How a Zeeman field on N1 polarizes the rest of NH₂CHCHCHNH

C₃H₆N₂ is the planar all-trans zigzag NH₂–CH–CH–CH–NH, numbered 1 to 5 in that order. Its chain bonds lie in the yz plane at ±30° to +y, with the even atoms towards +z, and all its angles are 120°, with the zigzag continued by the H on N5. It has N1–C2 = 1.37, C2–C3 = 1.36, C3–C4 = 1.45, C4–N5 = 1.28, N–H = 1.01 and C–H = 1.09 Å. Ĥ is the Coulomb Hamiltonian of 6 π electrons (32 more are frozen) in 5 orbitals: π₁² π₂² π₃² of Hartree–Fock (RHF) in cc-pVDZ, and the 2 virtual π combinations closest to the STO-3G space. Its rounded integrals define a finite-basis problem, not the continuum one. Energies are in Eh, with totals counted from E(RHF) = −225.969 Eh. The Fock levels are π₁ −0.514 (51% on N1), π₂ −0.437, π₃ −0.289 (39% on C3), π₄ 0.228 (36% on C2) and π₅ 0.394 (32% each on C3 and C4). Percentages are uncertified weights of orbitals on atoms and, below, of vectors in excitations i → a of the RHF determinant (only the largest are listed).

ψ is the lowest of 50 ¹A′ states (in Cs), with energy E₀. Let O_b be the π spin S_z on atom b, in Löwdin-orthogonalized projections of the valence STO-3G functions. Adding −εO_a to Ĥ, where a is N1, changes ⟨O_b⟩ by εR_b to first order. Bound R_b, first when b is C4. Bounds are rounded outwards. Widths are taken from the printed bounds; other table entries, intermediate steps and diagnostics use unrounded values.

As an exception, the self-response's ratio to the uncoupled one comes from the printed numbers. Its range is rounded outwards.

R_b = 2⟨f|K⁻¹|g⟩, where K = Ĥ − E₀, and f and g are O_aψ and O_bψ, both triplets. An untimed diagonalization, then verified, supplies ψ and the gap in K ⪰ Δ for each symmetry in which f has a part:
symmetry | states | lowest state | Δ | f consists of | ‖f‖ | ‖g‖ | ⟨f, g⟩
³A′ | 45 | 79% π₃ → π₄ | 0.181 | 38% π₁ → π₄ and 20% π₃ → π₄ | 0.1975 | 0.4019 | 0.0008

For any x and y, with residuals r = f − Kx and s = g − Ky, J = ⟨f, y⟩ + ⟨x, s⟩ is off by ⟨r|K⁻¹|s⟩. As ‖2K⁻¹ − 1/Δ‖ ≤ 1/Δ, R_b lies in 2J + (⟨r, s⟩ ± ‖r‖‖s‖)/Δ (Barnsley–Robinson). With x = y = 0 this is (0.0007680 ± 0.1975×0.4019)/0.181 ≈ [−0.44, 0.45]. Taking x = f/ω, with f's mean excitation energy ω = 0.406, and y likewise, gives 0.0109 + (0.001781 ± 0.04753×0.1655)/0.181 ≈ [−0.023, 0.065]. Later rows make J stationary in larger spaces: the span of O_cψ over all atoms c, or excitations of the determinant. Widths are relative to the uncertified R_b = 0.0334.
x and y | dimension | ms | 2J | centre shift | ± | R_b | relative width | R_a
x = y = 0 | 0 | 0.5 | 0 | 0.004 | 0.439 | [−0.44, 0.45] | 2660% | [0.00, 0.44]
x ∝ f, y ∝ g | 1 | 0.5 | 0.0109 | 0.0098 | 0.0435 | [−0.023, 0.065] | 263% | [0.192, 0.217]
span of all O_cψ | 4 | 0.9 | 0.0348 | −0.0022 | 0.0082 | [0.024, 0.041] | 51% | [0.2084, 0.2140]
singles | 6 | 0.6 | 0.028 | 0.017 | 0.167 | [−0.13, 0.22] | 1050% | [0.18, 0.33]
up to doubles | 24 | 0.6 | 0.024 | 0.023 | 0.151 | [−0.11, 0.20] | 928% | [0.19, 0.31]
up to triples | 42 | 0.6 | 0.033458 | −0.000163 | 0.000385 | [0.03291, 0.03369] | 2.3% | [0.2097, 0.2108]

The 4 vectors made from the correlated ψ give an interval 18 times narrower than the 24 excitations of the determinant.

For all atoms, beside the uncertified sum over uncoupled RHF orbitals:
b | bonds from N1 | ⟨f, g⟩ | uncoupled | x ∝ f, y ∝ g | span of all O_cψ | up to triples | first of all the trial spaces to fix the sign
N1 | 0 | 0.0390 | 0.112 | [0.192, 0.217] | [0.2084, 0.2140] | [0.2097, 0.2108] | x ∝ f, y ∝ g
C2 | 1 | −0.0196 | −0.039 | [−0.031, 0.059] | [0.030, 0.047] | [0.0365, 0.0393] | span of all O_cψ
C3 | 2 | −0.0157 | −0.054 | [−0.225, −0.133] | [−0.207, −0.190] | [−0.1987, −0.1970] | x ∝ f, y ∝ g
C4 | 3 | 0.0008 | −0.004 | [−0.023, 0.065] | [0.024, 0.041] | [0.03291, 0.03369] | span of all O_cψ
N5 | 4 | −0.0045 | −0.016 | [−0.100, −0.044] | [−0.092, −0.076] | [−0.08408, −0.08328] | x ∝ f, y ∝ g

Alternation of the sign with the number of bonds provably fails at C2, C3, C4 and N5. The uncoupled estimate has the wrong sign at C2 and C4. By the best bounds on R_a, the self-response is 1.87 to 1.89 times the uncoupled one.